Bounds on the magnetization of the depleted Kondo model on the diamond chain with flux π at n = 7/9

Spin-½ electrons move on an infinite one-dimensional lattice with sites A, B and C in each cell. Each site i of kind A also has a localized spin ½, labelled i′. Each cell's bonds, with the far end's cell offset in brackets, are A–B, A–C, B–A(1), with t = 1; C–A(1), with t = −1. Coordination numbers are 4 for A, and 2 for B and C.

  H = −Σ_bonds t T_ij + Σ_sites J_K S_i·S_i′,

with T_ij = Σ_σ (c†_iσ c_jσ + h.c.), n_i = n_i↑ + n_i↓ and S_i the spin at i. Here J_K = −4 on A; J_K = 0 on B and C. There are n = 7/9 electrons per site, or 7/3 per cell. Let m be twice the total Sᶻ per site, and e(m) the lowest energy per site at that m. How large can m be in a ground state, with and without a field term −b m?

Bounds are rounded outwards (lower ones down, upper ones up), the lines' intercepts down and trial values Φ up. Percentages come from the printed numbers, and the percentage of saturation is rounded up.

Lower bounds come from Anderson's argument. In a symmetry-averaged state equivalent terms have equal means, so one cell of H − μ Σ n_i − 2bSᶻ has the same mean as any cluster operator h with the same total coefficient for each type of term. That mean is at least the lowest level of h over all particle numbers. The equivalent sites are B ~ C. Symmetries may change signs of c, so within a type a hopping on a bond of opposite t counts with a minus sign. The coefficients are optimized on the sites A0 B0 A1, and then on A0 B0 C0 A1 B1, there with T_ij and S_i·S_j allowed on further pairs, in 2 s a point. Sites are named by position, so B1 is site B of cell 1. Upper bounds are from matrix-product states of bond dimension up to 32. The gap between the two is given relative to the energy 1.082 that the lowest trial state gains over uncorrelated sites, filled at random so as to minimize just the on-site terms. These have energy −0.333.

At m = 2/9, with sites numbered from 1 as listed, the coefficients on three sites, at μ = −0.844 and b = 0.088, round to
  h = −4(T_12 + T_23)/2 − 4(S_1·S_1′ + S_3·S_3′)/2 + 0.844(n_1 + n_3)/2 + 1.688 n_2 − 0.176(Sᶻ_1 + Sᶻ_3)/2 − 0.176(Sᶻ_1′ + Sᶻ_3′)/2 − 0.352 Sᶻ_2.
With 0, 1, 2, … electrons the lowest levels are about −0.09, −2.34, −3.925, −3.925, −3.01, 0.70, 4.98. The proved minimum gives e ≥ [−3.9252 − 0.844 × 7/3 + 0.088 × 2/3]/3 ≥ −1.946.

At m = 8/9, the coefficients on three sites, at μ = −0.42 and b = 2.03, round to
  h = −4(T_12 + T_23)/2 − 4(S_1·S_1′ + S_3·S_3′)/2 + 0.42(n_1 + n_3)/2 + 0.84 n_2 − 4.06(Sᶻ_1 + Sᶻ_3)/2 − 4.06(Sᶻ_1′ + Sᶻ_3′)/2 − 8.12 Sᶻ_2.
The levels are about −2.03, −7.28, −8.584, −8.583, −7.79, −6.07, 0.49. The proved minimum gives e ≥ [−8.5837 − 0.42 × 7/3 + 2.03 × 8/3]/3 ≥ −1.384.

The table's other lower bounds, including all those on 5 sites, come from separate certificates that are not shown. Unless stated otherwise, what follows uses the better lower bound in each row. Full polarization is m = 10/9. Each certificate holds at every m, as a line of slope b below e(m).
m | lower bound, 3 sites | lower bound, 5 sites | upper bound | gap | the better bound's line
0 | −1.951 | −1.606 | −1.415 | 18% | −1.606
2/9 | −1.946 | −1.607 | −1.415 | 18% | −1.607
4/9 | −1.917 | −1.603 | −1.415 | 17% | −1.632 + 0.065m
2/3 | −1.733 | −1.397 | −1.228 | 16% | −2.311 + 1.37m
8/9 | −1.384 | −1.048 | −1.041 | 0.65% | −2.514 + 1.649m
10/9 | −0.861 | −0.681 | −0.680 | 0.092% | –
At full polarization any large enough b will do, so no line is listed.

Without a field, no line may lie above a trial energy at the ground state's m. Here the state with m = 0 reaches −1.415, so m ≤ (−1.415 + 2.311)/1.37 ≤ 0.66. That is 60% of saturation at most. By convexity and spin reversal e(0) is the minimum, so full polarization costs at least −0.681 + 1.415 = 0.734 and at most −0.680 + 1.606 = 0.926 per site. To beat the state with m = 8/9, saturation needs b ≥ (−0.681 + 1.041)/(2/9) ≥ 1.620.

In a field, m minimizes e − bm. A line a + sm and a trial value Φ of e − bm then require a + (s − b)m ≤ Φ.
  At b = 0.3 the state with m = 4/9 reaches −1.548, so m ≤ (−1.548 + 2.311)/(1.37 − 0.3) ≤ 0.72.
  At b = 0.7 the state with m = 4/9 reaches −1.726, so m ≥ (−1.726 + 1.606)/(0 − 0.7) ≥ 0.17 and m ≤ (−1.726 + 2.514)/(1.649 − 0.7) ≤ 0.84.
  At b = 1 the state with m = 8/9 reaches −1.929, so m ≥ (−1.929 + 1.606)/(0 − 1) ≥ 0.32 and m ≤ (−1.929 + 2.514)/(1.649 − 1) ≤ 0.91.
  At b = 1.3 the state with m = 8/9 reaches −2.196, so m ≥ (−2.196 + 1.632)/(0.065 − 1.3) ≥ 0.45 and m ≤ (−2.196 + 2.514)/(1.649 − 1.3) ≤ 0.92.

Convexity also brackets the field that holds a given m between chords (lower limits under 0.01 are left out):
  m = 2/9: b ≤ (−1.041 + 1.607)/(2/3) ≤ 0.85
  m = 4/9: b ≤ (−1.041 + 1.603)/(4/9) ≤ 1.27
  m = 2/3: b ≥ (−1.397 + 1.415)/(2/9) ≥ 0.08 and b ≤ (−1.041 + 1.397)/(2/9) ≤ 1.61
  m = 8/9: b ≥ (−1.048 + 1.415)/(4/9) ≥ 0.82 and b ≤ (−0.680 + 1.048)/(2/9) ≤ 1.66